Consistent marginals for a spin-½ chain with XIX, ZIZ and XX terms

Each site n ∈ ℤ has a spin ½, with Pauli matrices Xₙ, Yₙ, Zₙ, and

H = Σₙ [XₙXₙ₊₂ + ZₙZₙ₊₂ + XₙXₙ₊₁].

Bound the ground-state energy per site, e, by requiring a cluster's density matrix to look translation invariant.

Gaps and percentages come from the printed, rounded numbers, unless stated otherwise.

On sites 1…7, sharing each term equally among its copies gives

K = (1/5) (X₁X₃ + X₂X₄ + X₃X₅ + X₄X₆ + X₅X₇ + Z₁Z₃ + Z₂Z₄ + Z₃Z₅ + Z₄Z₆ + Z₅Z₇) + (1/6) (X₁X₂ + X₂X₃ + X₃X₄ + X₄X₅ + X₅X₆ + X₆X₇),

whose translates add up to H. The sectors of K begin at −1.4940 for even parity of the number of steps down from all spins up and −1.4940 for odd. So e ≥ −1.4940 (bounds are verified and rounded outwards). Averaged over translations, the true state has the same reduced density matrix (marginal) on sites 1…6 and on 2…7, and minimizing ⟨K⟩ under that condition raises the bound to −1.4271. To see what matters, each row below requires one more operator to have the same mean on all its copies in the cluster. Each was picked for its gain and simplicity, from up to 13 tried at that step.

operator | copies' means in the previous optimal density matrix | e ≥ | part of the full gain so far | lost if only this row is dropped (from unrounded values)
XₙXₙ₊₂ | −0.88, −0.73, −0.31, −0.73, −0.88 | −1.4464 | 71% | 4%
XₙXₙ₊₁ | −0.21, 0.02, −0.06, −0.06, 0.02, −0.21 | −1.4366 | 86% | 17%
YₙYₙ₊₂ | −0.501, −0.496, −0.474, −0.496, −0.501 | −1.4314 | 94% | 9%
YₙXₙ₊₁Xₙ₊₂Yₙ₊₄ | 0.06, −0.02, −0.08 | −1.4291 | 97% | 3%

The multipliers of these conditions add terms that cancel between translates. Rounded, they give the certificate

K′ = 0.32 X₁X₃ + 0.245 X₂X₄ − 0.04 X₃X₅ + 0.15 X₄X₆ + 0.325 X₅X₇ + 0.2 Z₁Z₃ + 0.2 Z₂Z₄ + 0.2 Z₃Z₅ + 0.2 Z₄Z₆ + 0.2 Z₅Z₇ + 0.145 X₁X₂ + 0.225 X₂X₃ + 0.14 X₃X₄ + 0.13 X₄X₅ + 0.21 X₅X₆ + 0.15 X₆X₇ − 0.15 Y₁Y₃ − 0.035 Y₂Y₄ + 0.315 Y₃Y₅ + 0.03 Y₄Y₆ − 0.16 Y₅Y₇ + 0.03 Y₁X₂X₃Y₅ − 0.03 Y₃X₄X₅Y₇.

The sectors of K′ begin at −1.4295 for even parity and −1.4295 for odd. So e ≥ −1.4295. The last row's −1.4291 uses the multipliers before rounding, and the full −1.4271 uses all the conditions, in separate certificates.

Matrix-product states of bond dimension χ give e ≤ −1.180 (χ = 2), −1.295 (χ = 4), −1.306 (χ = 8), −1.309 (χ = 16) and −1.310 (χ = 32). The best product state found has −1.040, so the correlation energy is about 0.270. The table's three lower bounds impose no condition, equal means for the terms of H, and equal marginals. The gap from the third to −1.310 is given relative to the correlation energy.

cluster | states | no condition | terms of H | marginals | gap | time
1, 2, 3 | 8 | −2 | −2 | −2 | 256% | 0.4 s
1…4 | 16 | −2.055 | −2 | −2 | 256% | 0.02 s
1…5 | 32 | −1.652 | −1.451 | −1.450 | 52% | 0.03 s
1…6 | 64 | −1.555 | −1.447 | −1.444 | 50% | 0.06 s
1…7 | 128 | −1.4940 | −1.434 | −1.4271 | 43% | 0.4 s

Hence −1.4271 ≤ e ≤ −1.310. The lower bound comes from the marginals on sites 1…7, by a separate certificate that is not printed. On sites 1…7, operators outside H close 6% of the gap left at −1.434.

uncertified mean | optimum on 7 spins | trial state
XₙXₙ₊₂ | −0.673 | −0.528
ZₙZₙ₊₂ | −0.725 | −0.701
XₙXₙ₊₁ | −0.029 | −0.082
YₙYₙ₊₂ | −0.501 | −0.385
YₙXₙ₊₁Xₙ₊₂Yₙ₊₄ | −0.026 | −0.007

The optimum has entropy 1.00 bits on sites 1…7 but 2.00 on 1…6, a drop that no translation-invariant state can have.

With coefficient g on O = XₙXₙ₊₂ + XₙXₙ₊₁, equal marginals within sites 1…6 and freshly optimized trial states with χ ≤ 16 give:

g | e ≥ | e ≤ | product state | gap | ⟨O⟩ at the optimum | in the trial state
0.25 | −1.036 | −1.021 | −1.000 | 71% | −0.273 | −0.167
0.5 | −1.132 | −1.081 | −1.000 | 63% | −0.484 | −0.312
1 | −1.444 | −1.309 | −1.040 | 50% | −0.733 | −0.605
1.5 | −1.842 | −1.679 | −1.500 | 91% | −0.842 | −0.859
2 | −2.277 | −2.129 | −2.000 | 115% | −0.895 | −0.930